Bounds on ground-state correlations in the ionic t–V model on a chain with four-rings and six sites per cell at n = 1/2

Spinless fermions move on an infinite one-dimensional lattice with sites A, B, C, D, E and F in each cell. Each cell's bonds, with the far end's cell offset in brackets, are of four types:
  α: A–B, A–C
  β: A–D, D–A(1)
  γ: B–F, E–C(1)
  δ: D–E, D–F
Coordination numbers are 4 for A and D, and 2 for B, C, E and F.

  H = Σ_bonds [−t T_ij + V q_i q_j] + Σ_sites ε q_i,

with T_ij = c†_i c_j + h.c. and q_i = n_i − ½. Here t = 1 and V = 2; ε = 0.25 on A, E and F; ε = −0.25 on B, C and D. There are n = 1/2 fermions per site, or 3 per cell, and e is the ground-state energy per site. What can be proved about ⟨q(A0) q(D0)⟩ and ⟨T(B0,F0)⟩ and about other local means, in any ground state averaged over the translations and point symmetries of H? Sites are named by position, so B1 is site B of cell 1.

Bounds and proved ranges are rounded outwards (lower ends down, upper ends up). Percentages and ratios come from the printed numbers.

Averaging also over the particle–hole symmetry changes none of the means bounded here. The state's expectation values (moments) have the given density, and obey four more kinds of constraint. Minimizing and maximizing a mean over all symmetric moments that do so is a semidefinite program, whose dual certifies the range.

Positivity: ⟨O†O⟩ ≥ 0 for every O on one bond, and for all linear combinations of the following. Operators are taken from windows: those of radius 0 to 6, counted in bonds, around the sites B0 F0 hold 2, 4, 8, 14, 20, 26 and 32 sites. The largest supplies c_i. That of radius 3 supplies n_i; c†_i c_j; c_i c_j; q_i c_j. Here a pair i, j is a bond. Adjoints are included. These involve 464 moments and give e ≥ −1.07593.

Energy: a ground state lies below every trial state. Uncorrelated sites, filled at random so as to minimize just the on-site terms, have energy −19/24. A Hartree–Fock state with about equal densities on equivalent sites gives e ≤ −1.06521. A matrix-product state of bond dimension 16 gives e ≤ −1.06737. So the moments' energy is held below −1.06737.

Stationarity: ⟨[H, O]⟩ = 0 for every number-conserving O. A search among O of low degree gave 31 independent equations with no new moments, raising the bound to −1.07310. Examples follow.
O = c†_i c_j − h.c., with i = B1, j = A1, gives after merging equivalent terms
  −2⟨q(A1)⟩ + 2⟨q(B1)⟩ − 0.5⟨T(A1,B1)⟩ − ⟨T(A1,F1)⟩ + ⟨T(B1,C1)⟩ + ⟨T(B1,D1)⟩ + ⟨T(D0,B1)⟩ − 2⟨q(B1) T(A1,C1)⟩ − 2⟨q(D1) T(A1,B1)⟩ + 2⟨q(F1) T(A1,B1)⟩ − 2⟨q(D0) T(A1,B1)⟩ = 0.
From the best trial state's unrounded means these terms are about 0.81, 0.75, −0.16, −0.14, −0.03, −0.14, −0.02, −0.23, −0.28, −0.31 and −0.25, which cancel to two decimals. Without stationarity, the moments found at the lowest and highest ⟨q(A0) q(D0)⟩ make it 0.40 and −0.38.
O = c†_i c_j − h.c., with i = D1, j = A1, gives after merging equivalent terms
  −2⟨q(A1)⟩ + 2⟨q(D1)⟩ − 0.5⟨T(A1,D1)⟩ − ⟨T(A1,E1)⟩ − ⟨T(A1,F1)⟩ + ⟨T(B1,D1)⟩ + ⟨T(C1,D1)⟩ − ⟨T(A1,A2)⟩ + ⟨T(D0,D1)⟩ − 2⟨q(B1) T(A1,D1)⟩ − 2⟨q(C1) T(A1,D1)⟩ + 2⟨q(E1) T(A1,D1)⟩ + 2⟨q(F1) T(A1,D1)⟩ + 2⟨q(A1) T(D1,A2)⟩ − 2⟨q(D0) T(A1,D1)⟩ = 0.
Without stationarity, the moments found at the lowest and highest ⟨q(A0) q(D0)⟩ make it 0.33 and −0.23.
O = c†_i c_j − h.c., with i = F0, j = B0, gives after merging equivalent terms
  −2⟨q(B0)⟩ + 2⟨q(F0)⟩ + ⟨T(A0,F0)⟩ − ⟨T(B0,D0)⟩ + 0.5⟨T(B0,F0)⟩ − 2⟨q(A0) T(B0,F0)⟩ + 2⟨q(D0) T(B0,F0)⟩ = 0.
From the best trial state's unrounded means these terms are about −0.75164, −0.75164, 0.13788, 0.13788, 0.27488, 0.47632 and 0.47632, which cancel to five decimals.

Stability: the state is a ground state of H − μN for some chemical potential μ, so ⟨O†[H − μN, O]⟩ ≥ 0. This is imposed for linear combinations of one-site operators from the window of radius 3. Particle–hole symmetry allows μ = 0, so they may add or remove particles. For Hermitian O it is the sum rule ⟨[O, [H, O]]⟩ ≥ 0:
  O = q(A0) gives 2⟨T(A0,B0)⟩ + 2⟨T(A0,D0)⟩ ≥ 0.

The table has the proved ranges as constraints are added, and then as some are weakened again.
constraints | ⟨q(A0) q(D0)⟩ | ⟨T(B0,F0)⟩ | seconds
single bonds and energy | −0.2500 to 0.2500 | −1.000 to 1.000 | <0.1
positivity and energy | −0.2049 to −0.1439 | 0.413 to 0.691 | 0.9
+ stationarity | −0.1896 to −0.1662 | 0.510 to 0.611 | 1
+ stability | −0.1896 to −0.1662 | 0.510 to 0.611 | 1
no energy ceiling | −0.2500 to 0.0665 | −0.155 to 0.966 | 1
no energy ceiling and no stability | −0.2500 to 0.2500 | −0.931 to 0.969 | 0.9
For ⟨q(A0) q(D0)⟩, stationarity narrows the range by 62%. With no ceiling it is 14 times as wide, and there stability cuts 37% of the range. For ⟨T(B0,F0)⟩, stationarity narrows the range by 64%. With no ceiling it is 11 times as wide, and there stability cuts 41% of the range.

With all constraints, the proved ranges are these, beside uncertified values.
mean | bonds apart | proved range | best trial state | mean field
⟨T(B0,F0)⟩ | 1 | 0.510 to 0.611 | 0.550 | 0.547
⟨T(A0,D0)⟩ | 1 | 0.174 to 0.283 | 0.230 | 0.226
⟨q(A0) q(D0)⟩ | 1 | −0.1896 to −0.1662 | −0.1782 | −0.1791
⟨q(B0) q(F0)⟩ | 1 | −0.223 to −0.206 | −0.217 | −0.219

The ranges prove, for instance, ⟨T(B0,F0)⟩ > ⟨T(A0,D0)⟩ and ⟨q(A0) q(D0)⟩ > ⟨q(B0) q(F0)⟩. They exclude none of the mean-field values. The energy itself is known to 2.1% of the 0.27570 gained over the uncorrelated sites: −1.07310 ≤ e ≤ −1.06737.